Handy–Bessis bounds for the asymmetric double well x⁶ − 4x⁵ + 0.25x²

A particle on the whole line has H = p² + V, with V = x⁶ − 4x⁵ + 0.25x² and ħ = 2m = 1. V has a local minimum of −272 at x ≈ 3.33; a local minimum of 0 at x = 0; a local maximum of 0.0135 at x ≈ 0.302. Bound the lowest level, E₀.

Bounds, including derived ones, are rounded outwards (lower ones down, upper ones up). Widths come from the printed numbers.

The lowest state has no node, so μₜ = ∫xᵗψ dx are the moments of a positive measure. For a test function h, (H − E)h = R with
  R = −h″ + (x⁶ − 4x⁵ + 0.25x² − E)h.
At E = E₀, ∫Rψ dx = 0. Taking h = xᵗ gives
  μₜ₊₆ − 4μₜ₊₅ + 0.25μₜ₊₂ − Eμₜ − t(t − 1)μₜ₋₂ = 0
With μ₀ = 1, in terms of E, μ₁, μ₂, μ₃, μ₄ and μ₅,
  μ₆ = E − 0.25μ₂ + 4μ₅
  μ₇ = 4E + Eμ₁ − μ₂ − 0.25μ₃ + 16μ₅
  μ₈ = 2 + 16E + 4Eμ₁ − 4μ₂ + Eμ₂ − μ₃ − 0.25μ₄ + 64μ₅
  μ₉ = 8 + 64E + 6μ₁ + 16Eμ₁ − 16μ₂ + 4Eμ₂ − 4μ₃ + Eμ₃ − μ₄ + 255.75μ₅

Their Hankel matrix must be positive. For instance,
  μ₄μ₆ − μ₅² = Eμ₄ − 0.25μ₂μ₄ + 4μ₄μ₅ − μ₅² ≥ 0
Where that fails, some h has R > 0, which the integral above forbids at E₀. At E = −263,
  h = x⁴ − 13x³ + 62.8x² − 133.6x + 105.7
  h″ = 12x² − 78x + 125.6
  R = x¹⁰ − 17x⁹ + 114.8x⁸ − 384.8x⁷ + 640.35x⁶ − 426.05x⁵ + 278.7x⁴ − 3452.4x³ + 16530.825x² − 35058.8x + 27673.5
R is positive, with minimum 0.036 at x ≈ 3.34. As h > 0 too, the local energy E + R/h exceeds E, and E₀ > −263 (Barta).
At E = −240,
  h = x⁶ − 20x⁵ + 165.6x⁴ − 726.6x³ + 1781.97x² − 2316.57x + 1247.57
  h″ = 30x⁴ − 400x³ + 1987.2x² − 4359.6x + 3563.94
  R = x¹² − 24x¹¹ + 245.6x¹⁰ − 1389x⁹ + 4688.62x⁸ − 9449.45x⁷ + 10795.25x⁶ − 9971.93x⁵ + 40159.4925x⁴ − 174563.1425x³ + 425997.4925x² − 551617.2x + 295852.86
R is positive, with minimum 0.013 at x ≈ 3.06. Here h changes sign at x ≈ 2.93 and 3.69. Kept only where h < 0, so that hR < 0, the test function is a trial state of energy below E, so E₀ < −240.
The table has the best bounds found as more moments are used, each with an exactly checked h. Diagonalization guides the search for E. The interval's width is relative to the first excitation energy, E₁ − E₀ ≈ 36.8.

moments up to | matrix size | E₀ | width | seconds
x⁶ | 4 | ≥ −272 | — | 0.02
x⁸ | 5 | ≥ −272 | — | 0.03
x¹⁰ | 6 | ≥ −260 | — | 0.03
x¹² | 7 | [−260, −243] | 0.46 | 0.03
x¹⁴ | 8 | [−255.2, −247] | 0.22 | 0.04
x¹⁶ | 9 | [−254.0, −250.7] | 0.090 | 0.05
x²⁰ | 11 | [−252.78, −252.21] | 0.015 | 0.1
x²⁴ | 13 | [−252.653, −252.55] | 0.0028 | 0.2
x²⁸ | 15 | [−252.627, −252.608] | 5.2×10⁻⁴ | 0.2
x³² | 17 | [−252.6164, −252.6128] | 9.8×10⁻⁵ | 0.3
x⁴⁰ | 21 | [−252.61443, −252.61415] | 7.6×10⁻⁶ | 1

Any positive factor may multiply both the measure and the test function, which changes the recursion. With moments up to x¹⁶, and factors scaled to the diagonalized state's size:

factor | E₀ | width
exp(−0.01x²) | [−253.9, −250.7] | 0.087
exp(−0.02x²) | [−253.9, −250.6] | 0.090
exp(−0.06x²) | [−253.7, −250.3] | 0.092
exp(−0.0004x⁴) | [−253.9, −250.7] | 0.087
exp(−0.001x⁴) | [−253.9, −250.7] | 0.087
exp(−0.003x⁴) | [−253.6, −250.5] | 0.084

With the factor exp(−0.003x⁴),
  R = −h″ + 0.024x³h′ + (0.999856x⁶ − 4x⁵ + 0.286x² − E)h
  0.999856μₜ₊₆ − 4μₜ₊₅ + 0.002(12t + 143)μₜ₊₂ − Eμₜ − t(t − 1)μₜ₋₂ = 0
At E = −260,
  h = x⁶ − 10x⁵ + 30x⁴ − 30x³ + 140x² − 674.6x + 846.03
  h′ = 6x⁵ − 50x⁴ + 120x³ − 90x² + 280x − 674.6
  h″ = 30x⁴ − 200x³ + 360x² − 180x + 280
  R = 0.999856x¹² − 13.99856x¹¹ + 69.99568x¹⁰ − 149.99568x⁹ + 260.40984x⁸ − 1238.5628576x⁷ + 3815.76817168x⁶ − 5994.86x⁵ + 7816.76x⁴ − 7809.126x³ + 36281.96458x² − 175216x + 219687.8
R is positive, with minimum 0.14 at x ≈ 3.34. Also h > 0, so E₀ > −260.
At E = −247,
  h = x⁸ − 23x⁷ + 229x⁶ − 1289x⁵ + 4487x⁴ − 9896.4x³ + 13521.4x² − 10485.8x + 3546.58
  h′ = 8x⁷ − 161x⁶ + 1374x⁵ − 6445x⁴ + 17948x³ − 29689.2x² + 27042.8x − 10485.8
  h″ = 56x⁶ − 966x⁵ + 6870x⁴ − 25780x³ + 53844x² − 59378.4x + 27042.8
  R = 0.999856x¹⁴ − 26.996688x¹³ + 320.967024x¹² − 2204.814384x¹¹ + 9642.831872x¹⁰ − 27853.4169184x⁹ + 53450.5229184x⁸ − 70774.2240448x⁷ + 103710.30329248x⁶ − 335146.2312x⁵ + 1105935.1476x⁴ − 2421881.398x³ + 3286956.12188x² − 2530614.2x + 848962.46
R is positive, with minimum 0.023 at x ≈ 3.10. Here h changes sign at x ≈ 2.88 and 3.72, so E₀ < −247.

moments up to | E₀ with this factor | width | seconds
x⁶ | ≥ −272 | — | 0.01
x⁸ | [−272, 431] | 19 | 0.04
x¹⁰ | [−261, −28] | 6.3 | 0.04
x¹² | [−259, −241] | 0.49 | 0.05
x¹⁴ | [−255.6, −248.7] | 0.19 | 0.06
x¹⁶ | [−253.6, −250.5] | 0.084 | 0.07
x²⁰ | [−252.77, −252.25] | 0.014 | 0.1
x²⁴ | [−252.662, −252.573] | 0.0024 | 0.2
x²⁸ | [−252.626, −252.6097] | 4.4×10⁻⁴ | 0.3
x³² | [−252.6155, −252.6125] | 8.2×10⁻⁵ | 0.4
x⁴⁰ | [−252.61436, −252.61416] | 5.4×10⁻⁶ | 1

E₀ is concave in the coefficient of x² in V, with slope ⟨x²⟩. The same method gives E₀ ≥ −253.70566 at 0.15 and E₀ ≥ −251.5237 at 0.35. The chords to E₀ ≤ −252.61416 at 0.25 put ⟨x²⟩ in [10.904, 10.915], and diagonalization gives 10.910.

Let E* be the lowest level for V = x⁶ − 4x⁵ + 0.125x². With test functions exp(−0.003x⁴) h,
  R = −h″ + 0.024x³h′ + (0.999856x⁶ − 4x⁵ + 0.161x² − E)h
  0.999856μₜ₊₆ − 4μₜ₊₅ + 0.001(24t + 161)μₜ₊₂ − Eμₜ − t(t − 1)μₜ₋₂ = 0
  μ₆ = (125000E − 20125μ₂ + 500000μ₅)/124982
  μ₇ = (31250000000E + 7811375000Eμ₁ − 5031250000μ₂ − 1445104375μ₃ + 125000000000μ₅)/7810250162
At E = −265,
  h = x⁴ − 13.4x³ + 67x² − 148.15x + 122.3
  h′ = 4x³ − 40.2x² + 134x − 148.15
  h″ = 12x² − 80.4x + 134
  R = 0.999856x¹⁰ − 17.3980704x⁹ + 120.590352x⁸ − 416.1286664x⁷ + 715.1393888x⁶ − 492.3222x⁵ + 279.003x⁴ − 3578.40775x³ + 17762.6903x² − 39179.35x + 32275.5
R is positive, with minimum 0.11 at x ≈ 3.34. Also h > 0, so E* > −265.
At E = −240,
  h = x⁶ − 20x⁵ + 165.6x⁴ − 726.53x³ + 1781.3x² − 2314.46x + 1245.376
  h′ = 6x⁵ − 100x⁴ + 662.4x³ − 2179.59x² + 3562.6x − 2314.46
  h″ = 30x⁴ − 400x³ + 1987.2x² − 4359.18x + 3562.6
  R = 0.999856x¹² − 23.99712x¹¹ + 245.5761536x¹⁰ − 1388.82537968x⁹ + 4687.4684928x⁸ − 9444.94671776x⁷ + 10785.595865856x⁶ − 9950.78549x⁵ + 40086.2917x⁴ − 174395.3751x³ + 425725.305536x² − 551111.22x + 295327.64
R is positive, with minimum 0.0042 at x ≈ 3.65. Here h changes sign at x ≈ 2.91 and 3.79, so E* < −240.
Moments up to x⁴⁰ put E* in [−253.97858, −253.97838], and E* − E₀ in [−1.36442, −1.36402].